Glauber dynamics of a lattice gas on the Shastry–Sutherland lattice

Every site of the Shastry–Sutherland lattice (each site has 4 axial bonds and 1 diagonal bond) has a particle (●) or none (○). A configuration's weight has a factor 2 per bond with both ends occupied. At rate 1 each site is redrawn given the rest. Bound the generator's least nonzero decay rate Δ, for all large periodic systems whose sides are multiples of 6 cells.

All bounds and ranges are rounded outwards (lower limits down, upper ones up). The percentage width comes from the printed bounds.

Dobrushin's bound. A one-site difference between two coupled copies heals at rate 1. It spreads to a neighbour no faster than its influence, the total variation by which it changes that neighbour's law. So Δ ≥ 1 − Σ influence. Throughout, outside neighbours are treated as independent, even if shared or adjacent, which only adds cases. A site's law, as one neighbour (the partner) changes, with one row for each value of its odds:
other neighbours | odds ●:○ without the partner | P(●) if the partner is ●, ○ | influence
axial bond:
axial ●●●, diagonal ● | 16:1 | 32/33, 16/17 | 16/561
axial ●●●, diagonal ○ | 8:1 | 16/17, 8/9 | 8/153
axial ●●○, diagonal ○ | 4:1 | 8/9, 4/5 | 4/45
axial ●○○, diagonal ○ | 2:1 | 4/5, 2/3 | 2/15
axial ○○○, diagonal ○ | 1:1 | 2/3, 1/2 | 1/6
diagonal bond:
axial ●●●● | 16:1 | 32/33, 16/17 | 16/561
axial ●●●○ | 8:1 | 16/17, 8/9 | 8/153
axial ●●○○ | 4:1 | 8/9, 4/5 | 4/45
axial ●○○○ | 2:1 | 4/5, 2/3 | 2/15
axial ○○○○ | 1:1 | 2/3, 1/2 | 1/6
Here 1 − (4·1/6 + 1·1/6) gives Δ ≥ 1/6.

Pairs. Minus the generator is a sum H of projectors hₓ = 1 − (conditional average over site x), which commute unless adjacent, so H² ≥ H + Σ{h,h′} over bonds. Also {h,h′} ≥ −c(h + h′), with c the two sites' maximal correlation given the rest. The largest distinct values:
bond | their odds without each other | joint weights | c²
axial | 1:1, 1:1 | [[2,1], [1,1]] | 1²/(3·2·3·2) = 1/36
diagonal | 1:1, 1:1 | [[2,1], [1,1]] | 1²/(3·2·3·2) = 1/36
So the largest c on each bond equals the largest influence, and this gains nothing on Dobrushin.

The coefficient of h may depend on the other sites, which h leaves alone. An exact check shows {h,h′} + ah + a′h′ ≥ 0 with these a, listed by the site's odds without its partner, for partner ●, ○:
axial bond: 16:1 → 0.07, −0.04; 8:1 → 0.09, −0.04; 4:1 → 0.14, −0.06; 2:1 → 0.25, −0.06; 1:1 → 0.56, 0.07
diagonal bond: 16:1 → 0.07, −0.04; 8:1 → 0.09, −0.04; 4:1 → 0.14, −0.06; 2:1 → 0.25, −0.06; 1:1 → 0.56, 0.07
Over its bonds, a site's a add up, for example, to 4·0.07 + 0.07 = 0.35 amid axial ●●●●, diagonal ●; −0.04 + 3·0.09 + 0.09 = 0.32 amid axial ●●●○, diagonal ●; −2·0.04 + 2·0.14 + 0.14 = 0.34 amid axial ●●○○, diagonal ●; 4·0.09 − 0.04 = 0.32 amid axial ●●●●, diagonal ○; −0.04 + 3·0.14 − 0.04 = 0.34 amid axial ●●●○, diagonal ○; −2·0.06 + 2·0.25 − 0.06 = 0.32 amid axial ●●○○, diagonal ○; −3·0.06 + 0.25 + 0.25 = 0.32 amid axial ●○○○, diagonal ●; −3·0.06 + 0.56 − 0.06 = 0.32 amid axial ●○○○, diagonal ○. The largest possible sum is 0.35, so Δ ≥ 0.65.

Clusters. A semidefinite program shares the products in H² among the bonds and the connected sets of k sites, so that each set's Σb{h,h′} + Σah is ≥ 0 for every boundary. Then Δ ≥ 1 − Σa, summed over the sets that contain a site.
k | shapes | boundary cases | Δ ≥ (each a constant) | Δ ≥ (each a depends on the neighbours) | unknowns in the latter | seconds
2 | 2 | 30 | 0.166 | 0.692 | 20 | 0.04
3 | 3 | 230 | 0.275 | 0.756 | 113 | 0.5
4 | 9 | 1610 | 0.376 | 0.798 | 377 | 22
Without the positive products of non-neighbours, k = 4 gives 0.748.

Upper bound. Δ ≤ ⟨H²⟩/⟨H⟩ for any test function. Take Σεₓuₓ, with u = 1, 0 on ●, ○ and ε of one sign. With dₓ = hₓuₓ, the ratio is 1 + 2Σ_bonds Re(ε*ε′)⟨dd′⟩/Σ_sites |ε|²⟨d²⟩. Each average lies between its extremes over all boundary conditions of a surrounding patch:
patch | ⟨d²⟩ | ⟨dd′⟩ axial | ⟨dd′⟩ diagonal | Δ ≤
9 sites (0.02 s) | 0.034 to 0.0497 | −0.00285 to −0.0011 | −0.00335 to −0.00112 | 0.889
14 sites (0.05 s) | 0.0341 to 0.04 | −0.00173 to −0.00111 | −0.00176 to −0.00114 | 0.861
20 sites (0.7 s) | 0.0343 to 0.0355 | −0.00131 to −0.00112 | −0.00126 to −0.00115 | 0.842
Per cell, the last is 1 + (−16·0.00112 − 4·0.00115)/(4·0.0355). So 0.798 ≤ Δ ≤ 0.842, a width of 5.2% of the upper bound.